Bounds on the spin states of a dimer of σ-, π- and δ-bonded ions with 13 electrons

The cluster has eight orbitals and 13 electrons, with model parameters in eV:
- ions A and B: orbitals σ, π, π′ and δ at ε = 0, with σ raised by 1; U = 5, J = 0.8
Each atom has Σ εᵢnᵢ + U Σ nᵢ↑nᵢ↓, plus Kanamori's (U − 5J/2)nᵢnⱼ − 2J Sᵢ·Sⱼ + J(c†ᵢ↑c†ᵢ↓cⱼ↓cⱼ↑ + h.c.) for each pair of its orbitals. The hopping −t Σσ (c†ᵢσ cⱼσ + h.c.) has t = 1.6 for A(σ)–B(σ); t = 0.8 for A(π)–B(π) and A(π′)–B(π′); t = 0.2 for A(δ)–B(δ).

E(S) is this finite model's lowest energy with total spin S, measured from 119.6 eV, the rounded minimum without hopping. Which spin is lowest, and how much of the Hilbert space does a proof need?

Bounds are rounded outwards (lower ones down, upper ones up, after a tiny safety margin that can shift even round values). Unless stated otherwise, differences and percentages come from the printed numbers.

Write n(s) for an atom with n electrons and spin s. The atomic multiplets used below are
- A and B: 5(3/2) at 31.8; 5(1/2) at 33.6, 35.2 and 37.2; 6(1) at 49.6 and 50.6; 6(0) at 50.528, 51.2, 52.2 and 55.072; 7(1/2) at 70 and 71; 8(0) at 94

Sort the states of spin S into classes by the multiplet on each atom, merging classes that differ by a symmetry of the bond pattern. If a state's parts have lengths xₖ, then ⟨H⟩ ≥ Σ fₖxₖ² − 2Σ τₖₗxₖxₗ, where fₖ is class k's atomic energy and τₖₗ, for l < k, is the norm of the hopping between two classes. So this comparison matrix's lowest eigenvalue bounds E(S) from below. H also conserves the parity of the electron count in each of {A(σ), B(σ)}, {A(π), B(π)}, {A(π′), B(π′)} and {A(δ), B(δ)}, so each parity sector can have its own matrix, and E(S) is at least the least of their bounds. Numerically a lowest state lies in (even, odd, even, even) for S = 1/2 and (odd, odd, odd, even) for S = 3/2. There the matrix has nine classes for S = 1/2 and three classes for S = 3/2. Hopping within a class lowers f by the amount shown.

class | A B | f | τ to earlier rows, S = 1/2 | τ to earlier rows, S = 3/2 | x² at the bound, S = 1/2 | true weight
1 | 7(1/2) 6(1) | 0 | 0.400 within | no such state | 0.596 | 0.638
2 | 7(1/2) 6(1) | 70 + 50.6 − 119.6 = 1 | no such state | – | – | –
3 | 7(1/2) 6(1) | 71 + 49.6 − 119.6 = 1 | no such state | 1.13 to 2, 1.60 within | – | –
4 | 7(1/2) 6(0) | 1.6 | 0.693 to 1, 0.400 within | no such state | 0.128 | 0.093
5 | 7(1/2) 6(0) | 1.928 | 1.86 to 1, 1.07 to 4, 0.0277 within | no such state | 0.213 | 0.215
6 | 7(1/2) 6(1) | 2 | 0.188 to 5, 0.400 within | no such state | 0.005 | 0.0004
7 | 7(1/2) 6(0) | 3.6 | 0.163 to 5, 1.06 to 6, 0.800 within | no such state | 0.003 | 0.0001
8 | 8(0) 5(3/2) | 6.2 | no such state | 1.60 to 2, 1.13 to 3 | – | –
9 | 7(1/2) 6(0) | 6.472 | 0.631 to 1, 0.364 to 4, 0.0813 to 5, 0.552 to 6, 0.479 to 7, 0.239 within | no such state | 0.008 | 0.006
10 | 8(0) 5(1/2) | 8 | 1.85 to 1, 1.07 to 4, 0.784 to 5, 0.238 to 6, 0.206 to 7, 0.0369 to 9 | no such state | 0.044 | 0.044
11 | 8(0) 5(1/2) | 9.6 | 0.714 to 6, 0.900 to 7 | no such state | 0.00007 | <10⁻⁵
12 | 8(0) 5(1/2) | 11.6 | 0.653 to 1, 0.377 to 4, 0.0540 to 5, 0.673 to 6, 0.584 to 7, 0.669 to 9 | no such state | 0.003 | 0.003

With their entries unrounded, the matrices' lowest eigenvalues are at least −2.456 and −1.588. Next, keep all states below a cut in f. Alone they give an upper bound. Keeping their coupling to the rest, whose own block is replaced by floors from its comparison matrix, gives a lower bound. For S = 1/2 the cuts keep 8, 90, 122 and 160 of 168 states. The last row is a verified diagonalization, and the others took 0.3 s in all.

method | E(1/2) | E(3/2)
classes by charge alone | ≥ −2.371 | ≥ −1.674
classes by multiplet | ≥ −2.472 | ≥ −1.588
classes by multiplet and parity | ≥ −2.456 | ≥ −1.588
cut at 1 eV | [−2.456, −0.505] | [−1.588, −0.799]
cut at 3 eV | [−2.340, −1.764] | [−1.588, −1.185]
cut at 6 eV | [−2.332, −1.766] | [−1.588, −1.185]
cut at 10 eV | [−2.330, −2.295] | [−1.588, −1.587]
all states | [−2.3291, −2.3290] | [−1.5878, −1.5877]

For S = 1/2 the multiplet bound in the sector shown misses the last row's upper end by 0.127 eV, or 5.5% of |E(1/2)|, which measures the gain from hopping. Making the true state's couplings between classes all negative accounts for 16% of the unrounded slack; that part is interference around loops of classes. Finer classes needn't help: for S = 1/2, splitting the charge classes by multiplet lowers the bound. The ground state is a doublet, and the quartet is 741.2 to 741.4 meV higher. Given its upper bound, the rows down to classes by charge alone already exclude the other spin shown.

With every hopping scaled, the bound by multiplet and parity and a numerical eigenvector give these brackets.

factor | E(1/2) | E(3/2) | width/|E(1/2)|
0.25 | [−0.2721, −0.2674] | [−0.20001, −0.19999] | 1.8%
0.5 | [−0.849, −0.817] | [−0.40001, −0.39999] | 3.9%
1.5 | [−4.306, −4.062] | [−3.04622, −3.04621] | 6.0%
2 | [−6.260, −5.891] | [−4.55105, −4.55104] | 6.3%